A copper complex with 13 nuclei, in a field

An electron spin 1/2 has H = 400 Sᶻ + Σ A S·I (model values, MHz) with 1 × ⁶³Cu (I = 3/2, A = 30), 4 × ³⁵Cl (I = 3/2, A = 6) and 8 × ³⁵Cl (I = 3/2, A = −24). Bound the lowest energy E at M = Sᶻ + Σ Iᶻ = −12, 0 and 10.

Bounds are rounded outwards (lower ones down, upper ones up), and the pieces' minima and the coefficients in Hψ/ψ are rounded down. Gains and percentages come from the printed bounds.

A star of bonds has no sign problem, so by Perron–Frobenius each group's total spin K is maximal in the lowest state, K = (3/2, 6, 12). Give each a piece A S·K + βSᶻ − μm, with m = Sᶻ + Kᶻ. These sum to H − μM if Σβ = 400 + 2μ, and then E ≥ μM + the sum of their minima. Their lower Breit–Rabi levels are −A/4 − μm − ½√(A²(K+½)² + 2Aβm + β²), or AK/2 ± β/2 − μm in the stretched states m = ±(K+½). With μ = 0, β = (301, 99, 0) gives E ≥ −175.027 − 68.314 − 144.000 = −387.341 at every M.

Barta's bound is E ≥ min Hψ/ψ for any ψ > 0, with the off-diagonal elements made negative. View a group as 2K qubits with n up, and take ψ = Π zⁿ. To the diagonal energy, flip-flops add −Σ|A|z(2K − n)/2 with the electron up, and −Σ|A|n/(2z) with it down.

M = −12. The basis state Sᶻ = −1/2, Kᶻ = (3/2, −1, −12) gives E ≤ −(400 + 30×3/2 − 6×1 + 24×12)/2 = −363.5. With μ = −3.1 the minima are:
  A = 30, β = 247, at m = 1: −7.5 + 3.1 − ½√(60² + 14820 + 247²) ≥ −145.316
  A = 6, β = 209, at m = −3/2: −1.5 − 4.65 − ½√(39² − 3762 + 209²) ≥ −107.935
  A = −24, β = −62.2, at m = −25/2 (stretched): −144 + 31.1 − 38.75 ≥ −151.650
So E ≥ −145.316 − 107.935 − 151.650 + 37.2 = −367.701. With z = (6.47, 4.08, 0.763), Hψ/ψ is at least:
  electron up, Σn = 7: −354.274 + 112.05n₁ + 15.24n₂ − 2.844n₃, least at (0, 0, 7): −374.182
  electron down, Σn = 8: −303.5 − 17.319n₁ − 3.736n₂ − 3.728n₃, least at (3, 5, 0): −374.137
So E ≥ −374.182 by Barta. Diagonalizing 56 states certifies [−365.476, −365.475], with ⟨Kᶻ⟩ ≈ (1.48, −1.02, −11.96).

M = 0. The basis state Sᶻ = −1/2, Kᶻ = (3/2, 6, −7) gives E ≤ −(400 + 30×3/2 + 6×6 + 24×7)/2 = −324.5. With μ = 7 the minima are:
  A = 30, β = 79, at m = 1: −7.5 − 7 − ½√(60² + 4740 + 79²) ≥ −74.876
  A = 6, β = 11, at m = 11/2: −1.5 − 38.5 − ½√(39² + 726 + 11²) ≥ −64.332
  A = −24, β = 324, at m = −15/2: 6 + 52.5 − ½√(300² + 116640 + 324²) ≥ −220.613
So E ≥ −74.876 − 64.332 − 220.613 = −359.821. With z = (3.3, 4.4, 2.3), Hψ/ψ is at least:
  electron up, Σn = 19: −665.8 + 64.5n₁ + 16.2n₂ + 15.6n₃, least at (0, 0, 19): −369.4
  electron down, Σn = 20: −303.5 − 19.546n₁ − 3.682n₂ + 6.782n₃, least at (3, 12, 5): −372.412
So E ≥ −372.412 by Barta. Diagonalizing 104 states certifies [−348.2272, −348.2271], with ⟨Kᶻ⟩ ≈ (1.44, 5.96, −6.94).

M = 10. The basis state Sᶻ = −1/2, Kᶻ = (3/2, 6, 3) gives E ≤ −(400 + 30×3/2 + 6×6 − 24×3)/2 = −204.5. With μ = 11 the minima are:
  A = 30, β = 28, at m = 1: −7.5 − 11 − ½√(60² + 1680 + 28²) ≥ −57.436
  A = 6, β = −10, at m = 11/2: −1.5 − 60.5 − ½√(39² − 660 + 10²) ≥ −77.500
  A = −24, β = 404, at m = 7/2: 6 − 38.5 − ½√(300² − 67872 + 404²) ≥ −247.758
So E ≥ −57.436 − 77.500 − 247.758 + 110 = −272.694. With z = (2.36, 9.58, 3.64), Hψ/ψ is at least:
  electron up, Σn = 29: −1195.9 + 50.4n₁ + 31.74n₂ + 31.68n₃, least at (0, 5, 24): −276.88
  electron down, Σn = 30: −303.5 − 21.356n₁ − 3.314n₂ + 8.703n₃, least at (3, 12, 15): −276.791
So E ≥ −276.88 by Barta. Diagonalizing 72 states certifies [−255.496, −255.495], with ⟨Kᶻ⟩ ≈ (1.38, 5.94, 3.07).

Each bound's distance from the upper end of E's enclosure, relative to that end's gain below the basis state. The last two bounds optimize a log ψ that is quadratic in the n's:
M | gain | pieces | Barta | quadratic, lower | quadratic, upper
−12 | 1.975 | 113% | 441% | −366.36 (45%) | −365.462 (0.66%)
0 | 23.7271 | 49% | 102% | −351.55 (14%) | −348.2175 (0.040%)
10 | 50.995 | 34% | 42% | −257.57 (4.1%) | −255.488 (0.014%)